Chiral XY chain in the potential 0.3(1 − cos x) + 0.2(1 − cos 3x)

An infinite classical chain has planar spins at angles xᵢ, and H = Σ [W(xᵢ₊₁ − xᵢ) + V(xᵢ)], with W(d) = 1 − cos(d − a) and V(x) = 0.3(1 − cos x) + 0.2(1 − cos 3x). Bound the least energy per site, E₀, over all configurations and mean twists, for a = 35°, 60°, 100°, 115°, 140° and 170°.

Bounds are rounded outwards (lower ones down, upper ones up). Gaps come from the printed bounds.

Give the link from x to y the energy W(y − x) + (V(x) + V(y))/2 + u(y) − u(x). For any bounded u the last two terms telescope, so the cheapest link bounds E₀ from below. The symmetry (x, y) → (−y, −x) allows an odd u, so take u = Σ bₘ sin mx, with m = 1 to n. A linear program chooses the bₘ, and interval arithmetic on a refined grid, with a bound on the curvature between its points, proves each minimum. By periodicity only |y − x − a| ≤ π matters.

For a = 35°, the trial state, from a search of periodic ones, has every x = 0°. It gives E₀ ≤ 0.18085, while states with mean steps of 51.4° and 60° lie 157% and 192% higher (such comparisons use unrounded energies, and omit rivals with periods over 7 sites, which can lie closer or slightly lower). With u = 0 a cheapest link runs from about −12° to 12°, and changes sin x by 0.42, which a chain cannot do on average. Percentages are relative to the upper bound.

n | bₘ | lower bound | gap
0 | – | 0.0630 | 65%
1 | 0.57 | 0.18084 | 0.0055%

For a = 60°, the trial state takes x = 23.5°, 88.6°, 136.5°, 223.5°, 271.4°, 336.5°, 360° and repeats 360° further on, a mean step of 51.4°. It gives E₀ ≤ 0.43714, while states with mean steps of 60° and 72° lie 1.1% and 6.7% higher. With u = 0 a cheapest link runs from about −21° to 21°, and changes sin x by 0.72.

n | bₘ | lower bound | gap
0 | – | 0.178 | 59%
1 | 0.26 | 0.336 | 23%
2 | 0.292, 0.056 | 0.4015 | 8.2%
3 | 0.2864, 0.0542, 0.0035 | 0.4030 | 7.8%
5 | not listed | 0.43322 | 0.90%
8 | not listed | 0.43663 | 0.12%

For a = 100°, the trial state takes x = 0°, 116.6°, 243.4° and repeats 360° further on, a mean step of 120°. It gives E₀ ≤ 0.35525, while states with mean steps of 102.9° and 90° lie 9.5% and 18% higher. With u = 0 a cheapest link runs from about 3° to 106°, and changes sin x by 0.91. A step is skipped if the linear program's unrounded optimum gains under 0.1% on the step before.

n | bₘ | lower bound | gap
0 | – | 0.219 | 38%
1 | 0.11 | 0.3110 | 12%
2 | – | gains under 0.1% | –
3 | 0.0907, 0.0049, −0.1029 | 0.35397 | 0.36%
5 | not listed | 0.35522 | 0.0084%

For a = 115°, the trial state takes x = 0°, 116.8°, 243.2° and repeats 360° further on, a mean step of 120°. It gives E₀ ≤ 0.29895, while states with mean steps of 102.9° and 90° lie 35% and 63% higher. With u = 0 a cheapest link runs from about −112° to 1°, and changes sin x by 0.94.

n | bₘ | lower bound | gap
0 | – | 0.2155 | 28%
1 | 0.0897 | 0.29578 | 1.1%
2 | – | gains under 0.1% | –
3 | 0.077, −0.007, −0.030 | 0.29888 | 0.023%

For a = 140°, the trial state takes x = 0°, 116.7°, 243.3° and repeats 360° further on, a mean step of 120°. It gives E₀ ≤ 0.35530, while states with mean steps of 144° and 154.3° lie 21% and 33% higher. With u = 0 a cheapest link runs from about −122° to 9°, and changes sin x by 1.0.

n | bₘ | lower bound | gap
0 | – | 0.255 | 28%
1 | 0.06 | 0.3128 | 12%
2 | 0.0525, −0.0125 | 0.3145 | 11%
3 | 0.074, −0.010, 0.112 | 0.35522 | 0.023%

For a = 170°, the trial state takes x = 22.8°, 222.8° and repeats 360° further on, a mean step of 180°. It gives E₀ ≤ 0.44744, while states with mean steps of 154.3° and 144° lie 8.0% and 18% higher. With u = 0 a cheapest link runs from about −133° to 19°, and changes sin x by 1.1.

n | bₘ | lower bound | gap
0 | – | 0.3771 | 16%
1 | 0.03 | 0.4063 | 9.2%
2 | 0.0208, −0.0256 | 0.4086 | 8.7%
3 | 0.016, −0.044, 0.018 | 0.4353 | 2.7%
5 | not listed | 0.44247 | 1.1%
8 | not listed | 0.44734 | 0.022%

The lower bounds took 7 s.